Temple and Schur bounds for Ni₂Cr₂ as a cubane

Sites 1, 2 are Ni²⁺ (s = 1); sites 3, 4 are Cr³⁺ (s = 3/2). H = Σ J Sᵢ·Sⱼ over 6 bonds (model values, cm⁻¹):
J = 16 on 1–4
J = 14 on 2–3, 2–4
J = 12 on 1–3, 3–4
J = −8 on 1–2
Bound E(S), the lowest energy of total spin S, and find the ground state's spin.

Bounds are rounded outwards (lower ones down, upper ones up), and the squared elements w and the terms of Schur's sum are rounded up. Errors and differences come from the printed numbers.

With S(…) summing spins, H is H₀ = −8 S₁·S₂ + 14 S(1,2)·S₄ + 12 S(1,2,4)·S₃ plus V = 2 S₁·S₄ + 2 S₂·S₃. If S(1,2) and S(1,2,4) have spins a and b, H₀ has Kambe's levels ε = −11 a(a+1) + b(b+1) + 6 S(S+1) − 32.75. Piece by piece,
  2 S₁·S₄ ≥ −2×1×(3/2 + 1) = −5
  2 S₂·S₃ ≥ −2×1×(3/2 + 1) = −5
So V ≥ −5 − 5 = −10.

By Weyl, a sector's nth level is at least its nth ε − 10; ρ is this bound for n = 2. Its first Kambe state has ⟨H⟩ = η ≥ E, where each bond of V adds J × projection factors × the dot product of the groups it joins. V's squared elements w to other states follow from 6j symbols, and only nonzero ones are listed. Temple gives E ≥ η − Σw/(ρ − η) if η < ρ. The Schur complement gives E ≥ L if L < ρ and Σ w/(ε − 10 − L) ≤ η − L.

S = 0, 3 multiplets: (a, b) = (2, 3/2) at ε = −95, (1, 3/2) at −51, (0, 3/2) at −29.
  η = −95 + 2×(1/2)×(−3) + 2×(2/5)×(−15/4) = −101, and ρ = −61.
  To (1, 3/2) at −51: w = (2 + 2)²×1 = 16
  Temple: E ≥ −101 − 16/40 ≥ −101.400.
  Schur: L = −101.397 works, as 16/40.397 ≤ 0.3961 ≤ 0.397.

S = 1, 7 multiplets: (a, b) = (2, 1/2) at ε = −86, (2, 3/2) at −83, (2, 5/2) at −78, (1, 1/2) at −42, …
  η = −86 + 2×(1/2)×(−9/2) + 2×(−5/4) = −93, and ρ = −93.
  To (2, 3/2) at −83: w = 2²×5/8 = 2.5
  To (1, 1/2) at −42: w = (3×2 + 5×2)²×5/144 < 8.889
  To (1, 3/2) at −39: w = 2²×5/72 < 0.2778
  Temple fails, as η ≥ ρ.
  Schur: L = −94.692 works, as 2.5/1.692 + 8.889/42.692 + 0.2778/45.692 ≤ 1.4776 + 0.2083 + 0.0061 = 1.692 ≤ 1.692.

Diagonalization certifies −101.33486 ≤ E(0) ≤ −101.33485. Errors from that upper end, relative to η − E ≈ −101 + 101.33485 = 0.33485, with Schur and Ritz keeping the lowest Kambe states exactly:
  Weyl: ≥ −105 (1095%)
  Temple: ≥ −101.400 (19%)
  1 state: ≥ −101.397 (19%), ≤ −101 (100%)
  2 states: ≥ −101.33548 (0.19%), ≤ −101.3310 (1.1%)
Second-order perturbation theory, −101 − 16/44 ≈ −101.364, is too low by 8.7% of η − E.

For other spins Weyl gives E(2) ≥ −72 from (2, 1/2), E(3) ≥ −33 from (2, 3/2), E(4) ≥ 20 from (2, 5/2), and no less for the rest. So S = 0 is lowest, by between −94.692 + 101.33485 = 6.64285 and −93 + 101.33486 = 8.33486 cm⁻¹.